Sum-rule bounds on the Van Vleck susceptibility of the methaniminium ion

The methaniminium ion, H₂CNH₂⁺, has the twofold axis z pointing from C to N, and its two ends twisted by τ from the planar (yz) form. It has C–H = 1.10 Å, C–N = 1.28 Å, N–H′ = 1.03 Å, ∠HCN = 120°, ∠H′NC = 122° and τ = 0°. Ĥ is the Coulomb Hamiltonian of 10 electrons (6 more are frozen) in 10 orbitals: 4a₁² 1b₂² 5a₁² 2b₂² 1b₁² of Hartree–Fock (RHF) in aug-cc-pVDZ, and the 5 virtual combinations spanning their coupled response to a magnetic field along x. Its rounded integrals define a finite-basis problem, not the continuum one. Energies are in Eh, with totals counted from E(RHF) = −94.398 Eh. The Fock levels are 4a₁ −1.170 (35% on N), 1b₂ −1.022 (48% on N), 5a₁ −0.963 (41% on C), 2b₂ −0.832, 1b₁ −0.777 (72% on N), v₁ 0.097, v₂ 0.317, v₃ 0.614, v₄ 0.746 and v₅ 1.026. Percentages are uncertified weights of orbitals on sets of like atoms and, below, of vectors in excitations i → a of the RHF determinant (only the largest are listed).

ψ is the lowest of 5048 ¹A₁ states (in C₂v). An excited state n, at ω above it, has strength s = |⟨n|L_x|ψ⟩|², with the electrons' angular momentum taken about the centre of nuclear charge. Bound ξ_xx = ½Σs/ω in atomic units, from the sums m_k = Σsωᵏ, which are expectation values in ψ, and a sharp floor under ω. Bounds are rounded outwards. Widths are taken from the printed bounds; other table entries, intermediate steps and diagnostics use unrounded values.

L_x takes ψ into 4948 excited ¹B₂ states, as 50% 2b₂ → v₁, 28% 1b₂ → v₂ and 8.3% 4a₁ → v₃. The lowest (97% 2b₂ → v₁) has ω ≥ Δ = 0.618. Both ψ and Δ come from an untimed diagonalization, and are then verified. The sums are m₀ = 12.4640, m₁ = 10.4949, m₂ = 10.0724 and m₃ = 11.0605. Putting every ω at Δ gives Unsöld's ξ_xx ≤ ½m₀/Δ = 6.2320/0.618 ≈ 10.1. The mean is a₁ = m₁/m₀ = 0.84202, so by convexity ξ_xx ≥ 6.2320/0.84202 ≈ 7.40. With the variance b₁² = m₂/m₀ − a₁² ≈ 0.09912, the worst case is a 2×2 matrix with elements a₁, b₁ and a* that has one level at Δ. That needs a* = 0.618 + 0.09912/(0.84202 − 0.618) ≈ 1.060, so ξ_xx ≤ 6.2320/(0.84202 − 0.09912/1.060) ≈ 8.33. From m₃ the true element is a₂ ≈ 1.246, and 6.2320/(0.84202 − 0.09912/1.246) ≈ 8.173 is a lower bound again. In general the sums through m_2k fix k Lanczos steps, and ξ_xx = ½m₀/(a₁ − b₁²/(a₂ − b₂²/…)). As the derivatives of 1/ω alternate in sign, this is too low when cut off after a_k (Gauss), and too high when closed by the a* that puts a pole at Δ (Radau):
k | a_k | b_k | a* | ξ_xx ≥ | ≤ | width/middle
1 | 0.8420 | 0.3148 | 1.060 | 7.40 | 8.33 | 12%
2 | 1.246 | 0.4353 | 1.640 | 8.173 | 8.262 | 1.1%
3 | 2.114 | 0.8614 | 2.184 | 8.240 | 8.255 | 0.18%
4 | 2.653 | 0.9491 | 2.539 | 8.2514 | 8.2536 | 0.027%

The 4 steps take 100 ms. At k = 2, Gauss puts the rounded strengths 9.60 at 0.670 and 2.87 at 1.418, and Radau 7.80 at 0.618, 4.34 at 1.161 and 0.33 at 1.949. The uncertified spectrum's main lines are 7.62 at 0.618 (97% 2b₂ → v₁), 2.02 at 1.016 (92% 1b₂ → v₂) and 1.31 at 1.181 (60% 1b₁ → v₄). Radau's pole at Δ gives 76% of its bound, and the real level 75% of ξ_xx. The upper side has 9.6% of the unrounded slack.

For comparison, coupled Hartree–Fock with all electrons and all of aug-cc-pVDZ gives ξ_xx = 9.04 (uncertified).